Seven quantum particles joined as a network of 14 bonds: bounds from springs

Seven distinguishable particles of mass 1 move in the two-dimensional continuum at zero total momentum. They are bonded along 14, 15, 16, 17, 24, 25, 27, 34, 35, 36, 46, 47, 56, 57, and H = Σpᵢ²/2mᵢ + Σ_bonds v(r), with ħ = 1. Bound the ground-state energy E for v = √r and v = r.

Bounds are rounded outwards (lower ones down, upper ones up), and the constants in their formulas in the safe direction. Percentages come from the printed numbers.

If the kinetic energy is at least Σap², with each p conjugate to its bond, then E is at least the sum of the lowest levels e(a) of ap² + v. The naive split divides each particle's 1/2m equally among its bonds. Any springs kr²/2 on the bonds give a split that wastes nothing: if their ground state has ⟨r²⟩ = D on a bond, then a = kD²/2 and p = Σₗ⟨rₗ·r⟩pₗ/⟨r²⟩ (optimized Hall–Post). In the tables D, a and e are rounded down in turn, and sums count each bond of a row. For k = 1 the normal modes' z = ω² solve (z − 5)(z − 7)(z² − 7z + 11)(z² − 9z + 19) = 0, and are 2.38, 3.38, 4.62, 5, 5.62, 7, so Σω = ΣD ≈ 12.78.
bonds | naive a | D | a
14, 15 | 1/8 + 1/10 = 9/40 | 0.874449 | 0.382330
16, 17 | 1/8 + 1/8 = 1/4 | 0.914027 | 0.417722
24, 25, 34, 35 | 1/6 + 1/10 = 4/15 | 0.945391 | 0.446882
27, 36 | 1/6 + 1/8 = 7/24 | 0.957813 | 0.458702
46, 47, 56, 57 | 1/10 + 1/8 = 9/40 | 0.877311 | 0.384837

For v = √r, scaling gives e(a) ≥ 1.51575 a^(1/5). The best springs obey k ∝ 1/D^(3/4), solved by iteration (0.07 s) and rounded.
bond | naive e | e at k = 1 | tuned k | D | a | e
14 (×2) | 1.124 | 1.25059 | 1 | 0.88330 | 0.39010 | 1.25563
16 (×2) | 1.148 | 1.27293 | 0.96 | 0.92715 | 0.41261 | 1.26980
24 (×4) | 1.163 | 1.29022 | 0.93 | 0.97451 | 0.44159 | 1.28715
27 (×2) | 1.184 | 1.29698 | 0.92 | 0.98869 | 0.44965 | 1.29182
46 (×4) | 1.124 | 1.25222 | 0.99 | 0.89029 | 0.39234 | 1.25707
Summing over bonds gives E ≥ 16.060 (naive), 17.81076 (k = 1) and 17.81138 (tuned k). Parabolas α + 0.384 kr²/2 that touch v lie above it, so envelope theory gives Σα + Σω ≤ 11.626 + 12.517 × √0.384, and E ≤ 19.383. A Gaussian with variances sD has ⟨H⟩ ≤ 3.1292/s + 14.828 s^(1/4), so E ≤ 17.918 at s = 0.873. Write it as exp(−ρ²/4s). Any function of this hyperradius ρ sees at most −1.0431∇² + 8.0940 √ρ in 12 dimensions, the operator that reproduces those terms, so E ≤ 17.894.
Thus 17.81138 ≤ E ≤ 17.894. Relative to the best upper bound, the three splits fall short by 10%, 0.47% and 0.46%, and the envelope misses by 8.3%. Tuning the springs closes under 1% of the gap left at k = 1.

For v = r, scaling gives e(a) ≥ 1.73721 a^(1/3). The best springs obey k ∝ 1/√D, solved by iteration (0.06 s) and rounded.
bond | naive e | e at k = 1 | tuned k | D | a | e
14 (×2) | 1.056 | 1.26085 | 1 | 0.878776 | 0.386123 | 1.26501
16 (×2) | 1.094 | 1.29861 | 0.98 | 0.920338 | 0.415040 | 1.29583
24 (×4) | 1.118 | 1.32815 | 0.96 | 0.961575 | 0.443820 | 1.32511
27 (×2) | 1.152 | 1.33976 | 0.95 | 0.975453 | 0.451966 | 1.33317
46 (×4) | 1.056 | 1.26360 | 1 | 0.883305 | 0.390113 | 1.26935
Summing over bonds gives E ≥ 15.300 (naive), 18.16544 (k = 1) and 18.16586 (tuned k). Parabolas α + 1.09 kr²/2 that touch v lie above it, so envelope theory gives Σα + Σω ≤ 6.566 + 12.641 × √1.09, and E ≤ 19.764. A Gaussian with variances sD has ⟨H⟩ ≤ 3.1602/s + 16.858 √s, so E ≤ 18.234 at s = 0.52. Functions of its hyperradius see at most −1.0534∇² + 4.9689 ρ in 12 dimensions, so E ≤ 18.218.
Thus 18.16586 ≤ E ≤ 18.218. Relative to the best upper bound, the three splits fall short by 16%, 0.29% and 0.29%, and the envelope misses by 8.5%. Tuning the springs closes under 1% of the gap left at k = 1.